Three-index conditions on a few orbitals: the 1-cyanovinyl radical (H₂CCCN), (9e, 9o)

The model geometry is planar C2v, with these bond lengths in Å: C1–C2 1.31; C2–C3 1.34; C3–N 1.18; C1–H1, C1–H2 1.09. Angles: C1–C2–C3 180°, C2–C3–N 180°, H1–C1–C2 122°. H is the Coulomb Hamiltonian of 9 electrons in the 9 natural orbitals of a ²B₂ CASSCF/cc-pVDZ solution, with 9 inner orbitals (8 a₁, 1 b₂) kept full. This finite model is defined by its integrals in double precision, and its lower bounds say nothing about the continuum.

Orbitals (C2v labels; main atomic weights):
1 (a₁): σ(C3–N); N 2p 55%, C3 2p 23%
2 (b₁): π(C2–C3, C3–N); C3 2p 42%, N 2p 31%
3 (b₂): in-plane π(C2–C3, C3–N); C3 2p 49%, N 2p 42%
4 (b₁): π(C1–C2); C1 2p 42%, C2 2p 31%
5 (b₂): nonbonding; C2 2p 69%, N 2p 24%
6 (b₁): π*(C1–C2, C3–N); C1 2p 41%, C2 2p 24%, N 2p 23%
7 (b₂): in-plane π*(C2–C3, C3–N); C3 2p 49%, N 2p 34%
8 (b₁): π*(C–C, C–N); C3 2p 41%, C2 2p 24%, N 2p 24%
9 (a₁): σ*(C3–N); C3 2s 39%, N 2p 25%, N 2s 17%

The determinant Φ with occupations |222210000⟩ and unpaired spins up lies at −169.1142 hartree. E is H's lowest doublet eigenvalue, in millihartree (mEh) from there, and −E will be called the correlation energy. On which orbitals must T1 and T2′ be imposed to mend the DQG lower bound?

Energy bounds are rounded outwards (lower ones down, upper ones up). The gaps and percentages that follow come from the printed numbers.

⟨H⟩ is linear in the one- and two-electron density matrices (the moments), so its minimum under conditions that every state obeys is a lower bound, here certified in interval arithmetic. The minimizing moments are called the optimum. With annihilators a, occupations n = a†a and their total N, ⟨B†B⟩ ≥ 0 for any linear combination B of monomials aa (D), a†a† (Q) or a†a (G). For aaa (T1) or a†aa (T2), the three-electron terms cancel in ⟨B†B + BB†⟩ ≥ 0. T2′ is ⟨B†B + CC†⟩ ≥ 0, where C is of type a†aa and B adds single annihilators to it. With S_z = S = 1/2, the sum rules are ⟨X(N↑ − 5)⟩ = ⟨X(N↓ − 4)⟩ = ⟨XS₊⟩ = 0 for X = 1 or a†a.

Full CI (2,252 ²B₂ functions) gives a state Ψ with the leading weights |222210000⟩ 0.869, |222012000⟩ 0.030, |221210100⟩ 0.014, |212111010⟩ 0.014, |220210200⟩ 0.0079, |222111000⟩ 0.0054 and occupations 1.980, 1.942, 1.937, 1.893, 1.003, 0.115, 0.060, 0.049, 0.020. Ψ proves E ≤ −162.785 and is numerically exact, so a lower bound's gap to that is its own slack. DQG gives E ≥ −180.95 in 1.8 s, a gap of 18.165 mEh, or 11% of the correlation energy.

Restricted to k orbitals, T1 and T2′ are matrices with one row for each operator, or C(2k,3) + 2k C(2k,2) + 2k rows. The DQG optimum, with (uncertified) occupations 1.977, 1.930, 1.924, 1.868, 1.011, 0.144, 0.067, 0.056, 0.023, violates them by over 10⁻⁵ on 1 of the 36 pairs, 21 of the 84 triples and 89 of the 126 quadruples of orbitals. An eigenvalue is the least value of a condition's mean square over B with coefficients of norm 1. Each line below adds the conditions on one of the most violated sets to DQG, or on all sets of a size at once, as separate matrices.
orbitals | rows | lowest eigenvalue | E ≥ | DQG gap closed
{1,9} | 32 | −0.00053 | −180.93 | 0.1%
{2,4,6} | 116 | −0.0093 | −180.81 | 0.8%
{3,5,7} | 116 | −0.0066 | −180.23 | 4.0%
{1,5,9} | 116 | −0.0047 | −180.65 | 1.7%
{2,4,6,8} | 288 | −0.014 | −179.36 | 8.8%
{2,4,5,6} | 288 | −0.011 | −180.77 | 1.0%
{2,4,6,7} | 288 | −0.010 | −180.79 | 0.9%
{2,3,4,6} | 288 | −0.010 | −180.79 | 0.9%
all pairs | 1152 | – | −180.93 | 0.1%

Now grow the best of those quadruples, 2 [π(C2–C3, C3–N)], 4 [π(C1–C2)], 6 [π*(C1–C2, C3–N)] and 8 [π*(C–C, C–N)], by adding each time the orbital that exposes the lowest eigenvalue. The DQG optimum violates T1 on the set. Take B₁ = a₄↓a₄↑a₂↓ and B₂ = a₆↓a₆↑a₂↓ (braces are anticommutators).
rounded mean of | Ψ | DQG
{B₁†, B₁} = n₂↓n₄↑n₄↓ + (1−n₂↓)(1−n₄↑)(1−n₄↓) = 1 − n₂↓ − n₄↑ − n₄↓ + n₂↓n₄↑ + n₂↓n₄↓ + n₄↑n₄↓ | 0.9119 | 0.9151
{B₂†, B₂} = n₂↓n₆↑n₆↓ + (1−n₂↓)(1−n₆↑)(1−n₆↓) | 0.0411 | 0.0345
{B₁†, B₂} = [n₂↓ + (1−n₂↓)]a†₄↑a†₄↓a₆↓a₆↑ = a†₄↑a†₄↓a₆↓a₆↑ | −0.1711 | −0.1893
In the last column the cross term's size exceeds the Cauchy–Schwarz limit √(0.9151×0.0345) = 0.1777. For B = B₁ + 4B₂, ⟨B†B + BB†⟩ = 0.9151 + 16×0.0345 − 8×0.1893 = −0.0473, against 0.2007 in Ψ.
The DQG optimum violates T2′ on the set. Take B₁ = a†₆↑a₄↓a₂↓ and B₂ = a†₄↑a₆↓a₂↓.
rounded mean of | Ψ | DQG
{B₁†, B₁} = n₂↓n₄↓(1−n₆↑) + (1−n₂↓)(1−n₄↓)n₆↑ = n₆↑ + n₂↓n₄↓ − n₂↓n₆↑ − n₄↓n₆↑ | 0.9108 | 0.9078
{B₂†, B₂} = n₂↓(1−n₄↑)n₆↓ + (1−n₂↓)n₄↑(1−n₆↓) | 0.0426 | 0.0375
{B₁†, B₂} = −[n₂↓ + (1−n₂↓)]a†₄↑a†₄↓a₆↓a₆↑ = −a†₄↑a†₄↓a₆↓a₆↑ | 0.1711 | 0.1893
In the last column the cross term's size exceeds the Cauchy–Schwarz limit √(0.9078×0.0375) = 0.1845. For B = B₁ − 5B₂, ⟨B†B + BB†⟩ = 0.9078 + 25×0.0375 − 10×0.1893 = −0.0477, against 0.2648 in Ψ. With 288 rows on {2,4,6,8} (2.1 s), E ≥ −179.36: 8.8% of the DQG gap is closed.

Adding orbital 1, 3, 5, 7 or 9 would expose an eigenvalue of −0.0042, −0.0044, −0.0051, −0.0037 or −0.0030, so 5 [nonbonding] is next. The previous optimum violates T1 on the enlarged set. Take B₁ = a₈↓a₅↓a₄↓, B₂ = a₆↓a₅↓a₂↓ and B₃ = a₆↓a₅↓a₄↓.
rounded mean of | Ψ | optimum
{B₁†, B₁} = n₄↓n₅↓n₈↓ + (1−n₄↓)(1−n₅↓)(1−n₈↓) = 1 − n₄↓ − n₅↓ − n₈↓ + n₄↓n₅↓ + n₄↓n₈↓ + n₅↓n₈↓ | 0.0379 | 0.0411
{B₂†, B₂} = n₂↓n₅↓n₆↓ + (1−n₂↓)(1−n₅↓)(1−n₆↓) | 0.0126 | 0.0114
{B₃†, B₃} = n₄↓n₅↓n₆↓ + (1−n₄↓)(1−n₅↓)(1−n₆↓) | 0.0113 | 0.0089
{B₁†, B₂} = [n₅↓ + (1−n₅↓)]a†₄↓a†₈↓a₆↓a₂↓ = a†₄↓a†₈↓a₆↓a₂↓ | −0.0129 | −0.0124
{B₁†, B₃} = [n₄↓n₅↓ − (1−n₄↓)(1−n₅↓)]a†₈↓a₆↓ = −(1 − n₄↓ − n₅↓)a†₈↓a₆↓ | 0.0075 | 0.0067
{B₂†, B₃} = [n₅↓n₆↓ − (1−n₅↓)(1−n₆↓)]a†₂↓a₄↓ = −(1 − n₅↓ − n₆↓)a†₂↓a₄↓ | 0.0035 | 0.0075
For B = B₁ + 2B₂ − 2B₃, the last column gives ⟨B†B + BB†⟩ = 0.0411 + 4×0.0114 + 4×0.0089 − 4×0.0124 − 4×0.0067 − 8×0.0075 = −0.0141, against 0.0239 in Ψ. With 580 rows on {2,4,5,6,8} (2.6 s), E ≥ −178.87: 11% of the DQG gap is closed.

Adding orbital 1, 3, 7 or 9 would expose an eigenvalue of −0.0063, −0.011, −0.011 or −0.0051, so 7 [in-plane π*(C2–C3, C3–N)] is next. The previous optimum violates T1 on the enlarged set. Take B₁ = a₅↑a₄↑a₂↓, B₂ = a₇↓a₇↑a₅↑ and B₃ = a₇↑a₅↓a₅↑.
rounded mean of | Ψ | optimum
{B₁†, B₁} = n₂↓n₄↑n₅↑ + (1−n₂↓)(1−n₄↑)(1−n₅↑) = 1 − n₂↓ − n₄↑ − n₅↑ + n₂↓n₄↑ + n₂↓n₅↑ + n₄↑n₅↑ | 0.9125 | 0.9014
{B₂†, B₂} = n₅↑n₇↑n₇↓ + (1−n₅↑)(1−n₇↑)(1−n₇↓) | 0.0141 | 0.0091
{B₃†, B₃} = n₅↑n₅↓n₇↑ + (1−n₅↑)(1−n₅↓)(1−n₇↑) | 0.0020 | 0.0014
{B₁†, B₂} = [n₅↑ + (1−n₅↑)]a†₂↓a†₄↑a₇↓a₇↑ = a†₂↓a†₄↑a₇↓a₇↑ | 0.0044 | 0.0021
{B₁†, B₃} = [n₅↑ + (1−n₅↑)]a†₂↓a†₄↑a₇↑a₅↓ = a†₂↓a†₄↑a₇↑a₅↓ | −0.0071 | −0.0279
{B₂†, B₃} = −[n₅↑n₇↑ − (1−n₅↑)(1−n₇↑)]a†₇↓a₅↓ = (1 − n₅↑ − n₇↑)a†₇↓a₅↓ | −0.0039 | −0.0038
For B = B₁ + 8B₂ + 20B₃, the last column gives ⟨B†B + BB†⟩ = 0.9014 + 64×0.0091 + 400×0.0014 + 16×0.0021 − 40×0.0279 − 320×0.0038 = −0.2546, against 1.1533 in Ψ.
The previous optimum violates T2′ on the enlarged set. Take B₁ = a†₈↓a₇↑a₅↓ and B₂ = a†₂↑a₇↑a₅↑.
rounded mean of | Ψ | optimum
{B₁†, B₁} = n₅↓n₇↑(1−n₈↓) + (1−n₅↓)(1−n₇↑)n₈↓ = n₈↓ + n₅↓n₇↑ − n₅↓n₈↓ − n₇↑n₈↓ | 0.0303 | 0.0338
{B₂†, B₂} = (1−n₂↑)n₅↑n₇↑ + n₂↑(1−n₅↑)(1−n₇↑) | 0.0073 | 0.0011
{B₁†, B₂} = [n₇↑ + (1−n₇↑)]a†₂↑a†₅↓a₈↓a₅↑ = a†₂↑a†₅↓a₈↓a₅↑ | 0.0073 | 0.0090
In the last column the cross term's size exceeds the Cauchy–Schwarz limit √(0.0338×0.0011) = 0.0061. For B = B₁ − 3B₂, ⟨B†B + BB†⟩ = 0.0338 + 9×0.0011 − 6×0.0090 = −0.0103, against 0.0522 in Ψ. With 1,024 rows on {2,4,5,6,7,8} (4.1 s), E ≥ −177.00: 22% of the DQG gap is closed.

Adding orbital 1, 3 or 9 would expose an eigenvalue of −0.0076, −0.016 or −0.0051, so 3 [in-plane π(C2–C3, C3–N)] is next. The previous optimum violates T1 on the enlarged set. For B = a₇↓a₅↓a₃↓, {B†, B} = n₃↓n₅↓n₇↓ + (1−n₃↓)(1−n₅↓)(1−n₇↓) = 1 − n₃↓ − n₅↓ − n₇↓ + n₃↓n₅↓ + n₃↓n₇↓ + n₅↓n₇↓ has the mean 0.002 in Ψ, but −0.003 in that optimum.
The previous optimum violates T2′ on the enlarged set. Take B₁ = a†₆↓a₅↑a₃↑, B₂ = a†₂↓a₇↑a₅↑ and B₃ = a†₂↓a₇↑a₃↑.
rounded mean of | Ψ | optimum
{B₁†, B₁} = n₃↑n₅↑(1−n₆↓) + (1−n₃↑)(1−n₅↑)n₆↓ = n₆↓ + n₃↑n₅↑ − n₃↑n₆↓ − n₅↑n₆↓ | 0.9072 | 0.8993
{B₂†, B₂} = (1−n₂↓)n₅↑n₇↑ + n₂↓(1−n₅↑)(1−n₇↑) | 0.0079 | 0.0067
{B₃†, B₃} = (1−n₂↓)n₃↑n₇↑ + n₂↓(1−n₃↑)(1−n₇↑) | 0.0033 | 0.0009
{B₁†, B₂} = [n₅↑ + (1−n₅↑)]a†₂↓a†₃↑a₇↑a₆↓ = a†₂↓a†₃↑a₇↑a₆↓ | −0.0311 | −0.0283
{B₁†, B₃} = −[n₃↑ + (1−n₃↑)]a†₂↓a†₅↑a₇↑a₆↓ = −a†₂↓a†₅↑a₇↑a₆↓ | −0.0356 | −0.0332
{B₂†, B₃} = [(1−n₂↓)n₇↑ − n₂↓(1−n₇↑)]a†₅↑a₃↑ = −(n₂↓ − n₇↑)a†₅↑a₃↑ | 0.0015 | −0.0023
For B = B₁ + 6B₂ + 13B₃, the last column gives ⟨B†B + BB†⟩ = 0.8993 + 36×0.0067 + 169×0.0009 − 12×0.0283 − 26×0.0332 − 156×0.0023 = −0.2690, against 0.6845 in Ψ. With 1,652 rows on {2,3,4,5,6,7,8} (11 s), E ≥ −172.60: 46% of the DQG gap is closed.

Adding orbital 1 or 9 would expose an eigenvalue of −0.0068 or −0.0042, so 1 [σ(C3–N)] is next. With 2,496 rows on {1,2,3,4,5,6,7,8} (14 s), E ≥ −171.32: 53% of the DQG gap is closed.

Orbital 9 [σ*(C3–N)] comes last. With 3,588 rows on {1,2,3,4,5,6,7,8,9} (28 s), E ≥ −164.041: 93% of the DQG gap is closed, and 1.256 mEh (0.77% of the correlation energy) is left.

So 8 of the 9 orbitals, with 70% of the rows, bring 57% of what all 9 gain.